Young-diagram inequalities for the SU(3) chain of linked pentagons

For each n ∈ ℤ, the sites aₙ, bₙ, cₙ, dₙ and fₙ have three states (colours), P swaps two sites, and

H = Σₙ [P(aₙ, bₙ) + P(bₙ, dₙ) + P(dₙ, fₙ) + P(aₙ, cₙ) + P(cₙ, fₙ) + 2 P(fₙ, aₙ₊₁)].

Bound the ground-state energy per cell, e, in exact rationals.

Bounds and percentage ranges are rounded outwards (lower ends down, upper ends up), but values after ≈ are rounded to the nearest. The gap and percentages come from the printed bounds.

Averaged over n, let x = ⟨P(aₙ, bₙ) + P(dₙ, fₙ)⟩/2, y = ⟨P(bₙ, dₙ)⟩, z = ⟨P(aₙ, cₙ) + P(cₙ, fₙ)⟩/2 and u = ⟨P(fₙ, aₙ₊₁)⟩, so that e = 2x + y + 2z + 2u. A block here is two groups of sites, with one coupling inside each and one between them. The sum P(A) of all swaps in a group equals Σ(column − row) over the boxes of its Young diagram, which has at most three rows and is written by row lengths. The swaps across are P(A; B) = P(A ∪ B) − P(A) − P(B), and α⊗β → γ gives the diagrams of A, B and A ∪ B. A block's lowest level, averaged over its images under the lattice's symmetries, is a linear inequality on the means, and a linear program combines these.

Single bonds give x ≥ −1, y ≥ −1, z ≥ −1 and u ≥ −1, so e ≥ −2 − 1 − 2 − 2 = −7. Such blocks of three gain nothing in x, y, z and u alone.

Blocks of four sites:
- P(c₁, d₁, a₂; f₁) is least for [21]⊗[1] → [211], at −2 − 0 = −2, so x + z + u ≥ −2 (the last optimum had −3).
Then e = 2(x + z + u) + y ≥ −4 − 1 = −5. An optimal point is x = −1, y = −1, z = −1, u = 0. Such blocks of five or six gain nothing in x, y, z and u alone.

Bring in the uncoupled p = ⟨P(bₙ, cₙ) + P(cₙ, dₙ)⟩/2, q = ⟨P(dₙ, aₙ₊₁) + P(fₙ, bₙ₊₁)⟩/2, r = ⟨P(aₙ, dₙ) + P(bₙ, fₙ)⟩/2 and t = ⟨P(cₙ, aₙ₊₁) + P(fₙ, cₙ₊₁)⟩/2, which must cancel in the end:
- 3P(c₁, d₁, f₁; b₁, a₂) + 5P(c₁, d₁, f₁) is least for [111]⊗[11] → [221], at 3(−2 + 3 + 1) + 5×(−3) = −9, tied with [111]⊗[2] → [311] and [21]⊗[2] → [221], so 5x + 3y + 5z + 3u + 8p + 3q + 3r + 3t ≥ −9.
- 2P(a₁, d₁; b₁) − P(a₁, d₁) is least for [11]⊗[1] → [111], at 2(−3 + 1) − (−1) = −3, tied with [2]⊗[1] → [21], so 2x + 2y − r ≥ −3.
- 3P(c₁, d₁, a₂; f₁) − P(c₁, d₁, a₂) is least for [21]⊗[1] → [211], at 3(−2 − 0) − 0 = −6, tied with [3]⊗[1] → [31], so 3x + 3z + 3u − p − q − t ≥ −6.
- P(c₁, d₁, b₂, c₂; f₁, a₂) + P(f₁, a₂) is least for [22]⊗[2] → [222], at (−3 − 0 − 1) + 1 = −3, tied with [4]⊗[11] → [411], so 2x + 2z + u + 2q + 2t ≥ −3.
- P(c₁, d₁, a₂, c₂; f₁) is least for [22]⊗[1] → [221], at −2 − 0 = −2, tied with [31]⊗[1] → [311], so x + z + u + t ≥ −2.
- 2P(c₁, a₂; f₁) − P(c₁, a₂) is least for [11]⊗[1] → [111], at 2(−3 + 1) − (−1) = −3, tied with [2]⊗[1] → [21], so 2z + 2u − t ≥ −3.
Then e = (2/43)(5x + 3y + 5z + 3u + 8p + 3q + 3r + 3t) + (6/43)(2x + 2y − r) + (16/43)(3x + 3z + 3u − p − q − t) + (5/43)(2x + 2z + u + 2q + 2t) + (6/43)(x + z + u + t) + (25/43)y + (6/43)(2z + 2u − t) + (9/43)u ≥ −18/43 − 18/43 − 96/43 − 15/43 − 12/43 − 25/43 − 18/43 − 9/43 = −211/43 ≈ −4.9070. An optimal point is x = −37/86, y = −1, z = −45/86, u = −1, p = 8/43, q = 0, r = 6/43, t = −2/43.

All two-group blocks of up to six among seven consecutive sites (ordered a₁, b₁, c₁, d₁, f₁, a₂, …), with 18 unknowns, give e ≥ −4.7916 from 12 inequalities, a separate certificate that is not printed. The uncoupled p, q, r and t were picked with hindsight, by trying subsets of the means in this program's certificate.

From above, take products of antisymmetrized blocks. A swap is −1 inside one, and between blocks its mean is the chance of equal colours. Periods of 1 and 2 cells were searched.
- Single sites, repeated every cell: give colour 1 to a₁, d₁, colour 2 to b₁, c₁ and colour 3 to f₁. Then x = 0, y = 0, z = 0 and u = 0, so e ≤ 0.
- Pairs, repeated every cell: antisymmetrize b₁d₁ in colours {1, 2} and f₁a₂ in colours {1, 3}; give colour 2 to c₁. Then x = 1/4, y = −1, z = 0 and u = −1, so e ≤ −5/2 = −2.5.
- Up to three sites, repeated every cell: antisymmetrize b₁d₁ in colours {1, 2} and c₁f₁a₂ in a singlet. Then x = 1/3, y = −1, z = (1/3 − 1)/2 = −1/3 and u = −1, so e ≤ −3.

Numerically, weighted clusters of 9 sites certify e ≥ −4.208 (0.4 s for the best cluster tried), and a matrix-product state of bond dimension 32 certifies e ≤ −4.019 (2 s). The gap between the rational bounds −4.7916 (from all two-group blocks) and −3 is 1.79, about 28% of the best upper bound's depth below the infinite-temperature energy of 7/3. By the numerical bounds, the rational lower bound's own error is 32 to 44% of that gap.

The matrix-product state has x = −0.3978, y = −0.8475, z = −0.4510, u = −0.7369, p = 0.4118, q = 0.2536, r = 0.1293 and t = 0.0620 (uncertified). Its excess over −211/43 is the sum of each inequality's slack times its multiplier:

inequality | slack | multiplier | product
5x + 3y + 5z + 3u + 8p + 3q + 3r + 3t ≥ −9 | 4.6319 | 2/43 | 0.2154
2x + 2y − r ≥ −3 | 0.3801 | 6/43 | 0.0530
3x + 3z + 3u − p − q − t ≥ −6 | 0.5155 | 16/43 | 0.1918
2x + 2z + u + 2q + 2t ≥ −3 | 1.1967 | 5/43 | 0.1392
x + z + u + t ≥ −2 | 0.4763 | 6/43 | 0.0665
y ≥ −1 | 0.1525 | 25/43 | 0.0887
2z + 2u − t ≥ −3 | 0.5622 | 6/43 | 0.0784
u ≥ −1 | 0.2631 | 9/43 | 0.0551

These products, from the rounded means, add up to 0.8881.

With coupling J on the u bonds, e = 2x + y + 2z + Ju. Leaving out the uncoupled pairs, the inequalities above give:

J | optimal x, y, z, u | e ≥
0 to 2 | −1, −1, −1, 0 | −5
2 to 4 | −1, −1, 0, −1 | −3 − J